Casimir bounds for spins 2 on a polyhedron of 4 triangles and 10 quadrilaterals

All 14 sites have spin s = 2. H = Σ J Sᵢ·Sⱼ over 26 bonds:
J = 1 on the path 1–2–…–14, 1–4, 1–7, 2–13, 3–11, 3–12, 4–6, 5–9, 5–11, 6–8, 7–13, 8–14, 10–14, 12–14
Bound E₀, the lowest of its 6.1×10⁹ energies, by splitting H into solvable pieces.

Bounds are rounded outwards (lower ones down, upper ones up). Gaps, the slack and its shares come from the printed numbers.

If H is a sum of pieces, E₀ is at least the sum of their lowest eigenvalues. S(A) sums the spins on the sites A, so S(A)² = Σ s(s+1) + 2Σ Sᵢ·Sⱼ. Two such spins of sizes a and b, coupled to c (written a ⊗ b → c), have S(A)·S(B) = [c(c+1) − a(a+1) − b(b+1)]/2. Images are under the 8 symmetries generated by (1 2)(3 4)(5 11)(6 12)(7 13)(8 14)(9 10), (1 10)(2 9)(3 5)(4 11)(6 12)(7 14)(8 13) and (1 2)(3 7)(4 13)(5 14)(6 12)(8 11)(9 10).

Minimizing each bond, E₀ ≥ −26×2×(2 + 1) = −156. That would need S₃·S(2,4,11,12) = −4×6 = −24, below its minimum −18.

A star is a site with some of its neighbours. A linear program shares the couplings among stars:
  0.5 S₃·S(2,4,11,12) ≥ −0.5×2×(8 + 1) = −9 [8 images]
  0.5 S₆·S(4,5,7,8) ≥ −0.5×2×(8 + 1) = −9; likewise S₁₂·S(3,11,13,14)
  0.5 S₁·S(2,4,7) ≥ −0.5×2×(6 + 1) = −7; likewise S₂·S(1,3,13), S₉·S(5,8,10) and S₁₀·S(9,11,14)
Pairs in several pieces get their full J: 2×0.5 = 1 on 1–2, 1–4, 3–4, 3–11, 3–12 (and pairs equivalent by symmetry). So E₀ ≥ −8×9 − 2×9 − 4×7 = −118. No weights do better: ⟨Sᵢ·Sⱼ⟩ = −6 on 1–2; −4 on 1–4, 3–4; −5.5 on 3–11; −4.5 on 3–12 (and images) obeys all such inequalities at this energy. But it makes S(3,11,12)² = 18 + 2×(−5.5 − 2×4.5) = −11, below its minimum 0.

Adding triangles:
  0.5 S₁·S(2,4,7) ≥ −0.5×2×(6 + 1) = −7; likewise S₂·S(1,3,13), S₉·S(5,8,10) and S₁₀·S(9,11,14)
  0.5 S₃·S(2,4) ≥ −0.5×2×(4 + 1) = −5 [8 images]
  0.5 S(3,11,12)² ≥ 0; likewise S(4,5,6)², S(6,7,8)² and S(12,13,14)²
Pairs in several pieces get their full J: 2×0.5 = 1 on 1–2, 1–4, 3–4 (and pairs equivalent by symmetry). Subtract the squares' s(s+1) terms, 6×6 = 36. So E₀ ≥ −4×7 − 8×5 − 36 = −104. Bicliques such as S(1,3)·S(2,4) gain nothing.

S(A)², S(B)² and S(A)·S(B) commute, so mixed pieces are solvable too, bonded or not:
  −0.01 S(3,11)·S(1,2,13,14) + 0.003 S(3,11)² + 0.005 S(1,2,13,14)² is least at 4 ⊗ 4 → 8: −0.01×16 + 0.003×20 + 0.005×20 = 0 [8 images]
  −0.046 S(1,4)·S(6,7,8) + 0.012 S(1,4)² + 0.026 S(6,7,8)² is least at 4 ⊗ 3 → 7: −0.046×12 + 0.012×20 + 0.026×12 = 0 [8 images]
  −0.028 S₃·S(1,4,5,6) + 0.009 S(1,4,5,6)² is least at 2 ⊗ 3 → 5: −0.028×6 + 0.009×12 = −0.06 [8 images]
  0.448 S₃·S(2,4,11,12) + 0.064 S(2,4,11,12)² is least at 2 ⊗ 7 → 5: 0.448×(−16) + 0.064×56 = −3.584 [8 images]
  −0.1 S(3,12)·S(5,10,11) + 0.04 S(3,12)² + 0.04 S(5,10,11)² is least at 4 ⊗ 5 → 9: −0.1×20 + 0.04×20 + 0.04×30 = 0 [8 images]
  0.35 S₆·S(4,5,7,8) + 0.066 S(4,5,7,8)² is least at 2 ⊗ 5 → 3: 0.35×(−12) + 0.066×30 = −2.22 [2 images]
  0.476 S₁·S(2,4,7) ≥ −0.476×2×(6 + 1) = −6.664; likewise S₂·S(1,3,13), S₉·S(5,8,10) and S₁₀·S(9,11,14)
  0.008 S₁·S₂ ≥ −0.008×2×(2 + 1) = −0.048; likewise S₉·S₁₀
  −0.18 S₁·S₃ ≥ −0.18×2×2 = −0.72; likewise S₁·S₁₃, S₂·S₄, S₂·S₇, S₅·S₁₀, S₈·S₁₀, S₉·S₁₁ and S₉·S₁₄
Pairs in several pieces get their full J: 2×0.476 + 4×0.01 + 0.008 = 1 on 1–2; 0.128 + 0.08 + 0.01 − 0.01 − 0.028 − 0.18 = 0 on 1–3; 0.476 + 0.448 + 0.08 + 0.024 + 0.018 + 0.01 − 0.01 − 0.046 = 1 on 1–4; 0.128 + 0.018 + 0.01 − 0.01 − 0.046 − 0.1 = 0 on 1–5; 2×0.128 + 2×0.018 − 2×0.046 − 2×0.1 = 0 on 1–6; 0.01 − 0.01 = 0 on 1–11; 2×0.448 + 2×0.08 − 2×0.028 = 1 on 3–4; 2×0.128 − 2×0.028 − 2×0.1 = 0 on 3–5; 0.128 − 0.028 − 0.1 = 0 on 3–6; 2×0.448 + 0.132 + 2×0.052 + 2×0.018 + 2×0.01 + 2×0.006 − 2×0.1 = 1 on 3–11; 0.448 + 0.35 + 0.128 + 0.08 + 2×0.052 + 2×0.018 − 0.046 − 0.1 = 1 on 3–12; 0.132 − 4×0.01 − 2×0.046 = 0 on 3–13, 3–14 (and pairs equivalent by symmetry). Subtract the squares' s(s+1) terms, 5.488×6 = 32.928. So E₀ ≥ −8×0.06 − 8×3.584 − 2×2.22 − 4×6.664 − 2×0.048 − 8×0.72 − 32.928 = −99.032.

Any state's mean energy bounds E₀ from above. A collinear state with 2, 4, 5, 7, 8, 10, 12 down frustrates 3–11, 4–5, 7–8, 13–14 and gives −22×4 + 4×4 = −72. In a coupled state Sᵢ acts as gᵢS(A) (projection theorem), with g = 1 at first. Joining A to B adds the energy K times the product S(A)·S(B), where K = Σ J gᵢgⱼ over the bonds between them:
  Align S(2,4,7) to 6: g = 1/3.
  Align S(3,13) to 4: g = 1/2.
  Align S(5,10) to 4: g = 1/2.
  Align S(6,9,14) to 6: g = 1/3.
  S₁ with S(2,4,7), 2 ⊗ 6 → 4: product (20 − 6 − 42)/2 = −14, K = 3×1×(1/3) = 1, energy −14; g scales by (6 − 14)/20 = −2/5 and 7/5.
  S(6,9,14) with S₈, 6 ⊗ 2 → 4: product (20 − 42 − 6)/2 = −14, K = 3×1×(1/3) = 1, energy −14; g scales by (42 − 14)/20 = 7/5 and −2/5.
  S(6,8,9,14) with S₁₁, 4 ⊗ 2 → 6: product (42 − 20 − 6)/2 = 8, K = 0, energy 0; g scales by (20 + 8)/42 = 2/3 and 1/3.
  S(5,10) with S(6,8,9,11,14), 4 ⊗ 6 → 2: product (6 − 20 − 42)/2 = −28, K = 4×1×(14/45)×(1/2) + 2×1×(1/3)×(1/2) = 43/45, energy −1204/45; g scales by (20 − 28)/6 = −4/3 and 7/3.
  S(5,6,8,9,10,11,14) with S₁₂, 2 ⊗ 2 → 2: product (6 − 6 − 6)/2 = −3, K = 1×(7/9) + 1×(98/135) = 203/135, energy −203/45; g scales by 1/2 and 1/2.
  S(1,2,4,7) with S(5,6,8…12,14), 4 ⊗ 2 → 6: product (42 − 20 − 6)/2 = 8, K = 1×(−1/3)×(7/15) + 2×1×(49/135)×(7/15) + 1×(−14/45)×(7/15) = 77/2025, energy 616/2025; g scales by (20 + 8)/42 = 2/3 and 1/3.
  S(1,2,4…12,14) with S(3,13), 6 ⊗ 4 → 2: product (6 − 42 − 20)/2 = −28, K = 4×1×(14/45)×(1/2) + 1×(7/54)×(1/2) + 2×1×(1/6)×(1/2) + 1×(49/405)×(1/2) = 1481/1620, energy −10367/405.
So E₀ ≤ −2×14 − 1204/45 − 203/45 + 616/2025 − 10367/405 = −84.56, with S = 2.

method | certified E₀ | relative gap to −91.511
26 bonds | ≥ −156.000 | 70%
+ 126 stars | ≥ −118.000 | 29%
+ 4 triangles | ≥ −104.000 | 14%
+ 10 bicliques | ≥ −104.000 | 14%
56 pieces as above | ≥ −99.032 | 8.2%
best mixed pieces found on pairs, ≤ 6 connected sites, stars or bicliques (0.3 s) | ≥ −98.987 | 8.2%
SDP, ⟨O†O⟩ ≥ 0 for O linear in the spins (19 moments, <0.1 s) | ≥ −120.001 | 31%
SDP, O quadratic (623 moments, 0.6 s) | ≥ −93.026 | 1.7%
collinear | ≤ −72.000 | 21%
coupled | ≤ −84.560 | 7.6%
matrix-product state (80 multiplets kept, S = 0, 6 s) | ≤ −91.511 | 0

Uncertified ⟨Sᵢ·Sⱼ⟩, averaged over images, in the matrix-product state (coupled state in brackets): −4.49 (−4.51) on 1–2, −4.58 (−4.51) on 1–4, −4.44 (−4.51) on 3–4, −1.95 (−1.48) on 3–11, −2.55 (−1.94) on 3–12. The last split's slack, −91.511 + 99.032 = 7.521, divides among its pieces by how far their means in that state (from unrounded correlations) exceed their minima:
piece | mean | minimum | share with images
−0.1 S(3,12)·S(5,10,11) + 0.04 S(3,12)² + 0.04 S(5,10,11)² | 0.297 | 0 | 32%
−0.046 S(1,4)·S(6,7,8) + 0.012 S(1,4)² + 0.026 S(6,7,8)² | 0.19 | 0 | 20%
0.448 S₃·S(2,4,11,12) + 0.064 S(2,4,11,12)² | −3.408 | −3.584 | 19%
0.476 S₁·S(2,4,7) | −6.494 | −6.664 | 9%
0.35 S₆·S(4,5,7,8) + 0.066 S(4,5,7,8)² | −1.90 | −2.22 | 9%
−0.028 S₃·S(1,4,5,6) + 0.009 S(1,4,5,6)² | −0.012 | −0.06 | 5%
−0.01 S(3,11)·S(1,2,13,14) + 0.003 S(3,11)² + 0.005 S(1,2,13,14)² | 0.034 | 0 | 4%
−0.18 S₁·S₃ | −0.692 | −0.72 | 3%
0.008 S₁·S₂ | −0.036 | −0.048 | <0.5%
Rounding makes the shares total 101%.